Bounds on the charge dispersion of a superconducting island with Josephson energy −5 cos φ + 2 cos 2φ + 2 cos 4φ

A superconducting island has H = 4(n − g)² + V in units of its charging energy e²/2C, with V = −5 cos φ + 2 cos 2φ + 2 cos 4φ. The phase φ has period 2π, and n = −i d/dφ counts Cooper pairs, with no cut-off. The offset charge is g. Bound the charge dispersion, Δ, which is the ground energy at g = ½ minus that at g = 0.

Bounds, including derived ones, are rounded outwards (lower ones down, upper ones up). The relative width of Δ's interval comes from the printed numbers.

Gauging g away makes ψ periodic at g = 0 and antiperiodic at g = ½. Let E₀ be the lowest periodic level, and E₊ and E₋ the lowest even and odd antiperiodic ones, so that Δ = min(E₊, E₋) − E₀. In z = cos φ, V = 16z⁴ − 12z² − 5z. Each of these states has the sign of a known function G, so μₜ = ∫zᵗ Gψ dφ are moments of a positive measure (Handy and Bessis). Write (H − E)Gh = GR, with primes for d/dz. Then ∫GRψ = 0 for h = zᵗ is their recursion, and their Hankel minors are nonnegative.
For E₀, with G = 1 and μ₀ = 1:
  R = (4z² − 4)h″ + 4zh′ + (16z⁴ − 12z² − 5z − E)h
  16μₜ₊₄ − 12μₜ₊₂ − 5μₜ₊₁ + [4t² − E]μₜ − 4t(t − 1)μₜ₋₂ = 0
  μ₄ = (E + 5μ₁ + 12μ₂)/16
  μ₅ = (−4μ₁ + Eμ₁ + 5μ₂ + 12μ₃)/16
  μ₆ = (32 + 3E + 15μ₁ − 28μ₂ + 4Eμ₂ + 20μ₃)/64
  μ₂μ₄ − μ₃² = (Eμ₂ + 5μ₁μ₂ + 12μ₂² − 16μ₃²)/16 ≥ 0
For E₊, with G = cos(φ/2) and μ₀ = 1:
  R = (4z² − 4)h″ + (8z − 4)h′ + (16z⁴ − 12z² − 5z + 1 − E)h
  16μₜ₊₄ − 12μₜ₊₂ − 5μₜ₊₁ + [(2t + 1)² − E]μₜ − 4tμₜ₋₁ − 4t(t − 1)μₜ₋₂ = 0
  μ₄ = (−1 + E + 5μ₁ + 12μ₂)/16
  μ₅ = (4 − 9μ₁ + Eμ₁ + 5μ₂ + 12μ₃)/16
  μ₆ = (29 + 3E + 47μ₁ − 64μ₂ + 4Eμ₂ + 20μ₃)/64
  μ₂μ₄ − μ₃² = (−μ₂ + Eμ₂ + 5μ₁μ₂ + 12μ₂² − 16μ₃²)/16 ≥ 0
For E₋, with G = sin(φ/2) and μ₀ = 1:
  R = (4z² − 4)h″ + (8z + 4)h′ + (16z⁴ − 12z² − 5z + 1 − E)h
  16μₜ₊₄ − 12μₜ₊₂ − 5μₜ₊₁ + [(2t + 1)² − E]μₜ + 4tμₜ₋₁ − 4t(t − 1)μₜ₋₂ = 0
  μ₄ = (−1 + E + 5μ₁ + 12μ₂)/16
  μ₅ = (−4 − 9μ₁ + Eμ₁ + 5μ₂ + 12μ₃)/16
  μ₆ = (29 + 3E − 17μ₁ − 64μ₂ + 4Eμ₂ + 20μ₃)/64
  μ₂μ₄ − μ₃² = (−μ₂ + Eμ₂ + 5μ₁μ₂ + 12μ₂² − 16μ₃²)/16 ≥ 0

An h with R > 0 contradicts this, and so excludes E. For G = 1 and E = −1.89,
  h = z⁸ + z⁷ − 1.7z⁶ − 9z⁵ − 14.6z⁴ + 13.8z² + 49.1z + 58.86
  h′ = 8z⁷ + 7z⁶ − 10.2z⁵ − 45z⁴ − 58.4z³ + 27.6z + 49.1
  h″ = 56z⁶ + 42z⁵ − 51z⁴ − 180z³ − 175.2z² + 27.6
  R = 16z¹² + 16z¹¹ − 39.2z¹⁰ − 161z⁹ + 39.69z⁸ + 314.39z⁷ − 31.013z⁶ − 226.41z⁵ + 18.166z⁴ + 61.8z³ − 4.138z² − 5.101z + 0.8454
R is positive for −1 < z < 1. As h > 0 too, the local energy E + R/h exceeds E, and E₀ > −1.89 (Barta).
For G = 1 and E = −1.875,
  h = −z⁸ − z⁷ + 1.7z⁶ + 9z⁵ + 14.5z⁴ − 13.77z² − 49z − 58.43
  h′ = −8z⁷ − 7z⁶ + 10.2z⁵ + 45z⁴ + 58z³ − 27.54z − 49
  h″ = −56z⁶ − 42z⁵ + 51z⁴ + 180z³ + 174z² − 27.54
  R = −16z¹² − 16z¹¹ + 39.2z¹⁰ + 161z⁹ − 41.275z⁸ − 314.375z⁷ + 32.6675z⁶ + 228.375z⁵ − 18.4525z⁴ − 63.15z³ + 4.02125z² + 4.275z + 0.60375
R is positive for −1 < z < 1, with minimum 0.043 at z ≈ 0.534. Here h < 0, so the local energy E + R/h is below E, and E₀ < −1.875.
For G = cos(φ/2) and E = −1.776,
  h = z⁸ + 0.7z⁷ − z⁶ − 4.9z⁵ − 15z⁴ − 3.8z³ + 9.09z² + 31.34z + 71.53
  h′ = 8z⁷ + 4.9z⁶ − 6z⁵ − 24.5z⁴ − 60z³ − 11.4z² + 18.18z + 31.34
  h″ = 56z⁶ + 29.4z⁵ − 30z⁴ − 98z³ − 180z² − 22.8z + 18.18
  R = 16z¹² + 11.2z¹¹ − 28z¹⁰ − 91.8z⁹ + 59.276z⁸ + 129.7432z⁷ − 64.436z⁶ − 73.1624z⁵ + 30.76z⁴ + 17.5212z³ − 6.06616z² − 1.45016z + 0.48728
R is positive for −1 < z < 1, with minimum 0.032 at z ≈ 0.321. Also h > 0, so E₊ > −1.776.
For G = cos(φ/2) and E = −1.7727,
  h = −z⁸ − 0.7z⁷ + 1.1z⁶ + 4.7z⁵ + 14.7z⁴ + 3.74z³ − 8.88z² − 30.8z − 70.05
  h′ = −8z⁷ − 4.9z⁶ + 6.6z⁵ + 23.5z⁴ + 58.8z³ + 11.22z² − 17.76z − 30.8
  h″ = −56z⁶ − 29.4z⁵ + 33z⁴ + 94z³ + 176.4z² + 22.44z − 17.76
  R = −16z¹² − 11.2z¹¹ + 29.6z¹⁰ + 88.6z⁹ − 65.2727z⁸ − 128.80089z⁷ + 89.46997z⁶ + 57.05169z⁵ − 42.18131z⁴ − 7.310102z³ + 6.378424z² − 0.26916z + 0.012365
R is positive for −1 < z < 1, with minimum 0.0065 at z ≈ 0.598. Here h < 0, so the local energy E + R/h is below E, and E₊ < −1.7727.
Together these prove 0.099 < E₊ − E₀ < 0.1173. The table has the best bounds found as more moments are used, each with an exactly checked h. Diagonalization guides the search for E.

moments up to | E₀ | E₊ | E₋ | Δ | seconds
z⁴ | [−5.6, 9.1] | [−4.6, 10.1] | [−4.6, 10.1] | ≤ 15.7 | 0.08
z⁶ | [−4.2, 0.5] | [−3.9, 0.5] | [0.2, 3.7] | ≤ 4.7 | 0.07
z⁸ | [−2.30, −1.2] | [−1.91, −1.66] | [1.2, 2.6] | ≤ 0.64 | 0.08
z¹⁰ | [−1.94, −1.82] | [−1.810, −1.735] | [1.742, 1.782] | [0.010, 0.205] | 0.1
z¹² | [−1.8873, −1.8774] | [−1.7751, −1.7734] | [1.756, 1.7678] | [0.1023, 0.1139] | 0.1
z¹⁶ | [−1.882376, −1.882345] | [−1.7743522, −1.7743482] | [1.762711, 1.762742] | [0.1079928, 0.1080278] | 0.2

The last interval for Δ has a width of 3.2×10⁻⁴ times its midpoint. At g = ½ the ground state is even about φ = 0 in this gauge, and the first excitation energy lies in [3.5370592, 3.5370942].

The same method gives Δ as the capacitance is scaled, with V and the unit of energy kept.

factor | Δ
0.5 | [0.59659, 0.59713]
1 | [0.1079928, 0.1080278]
2 | [0.01076563, 0.01076599]
3 | [0.0019422, 0.0019433]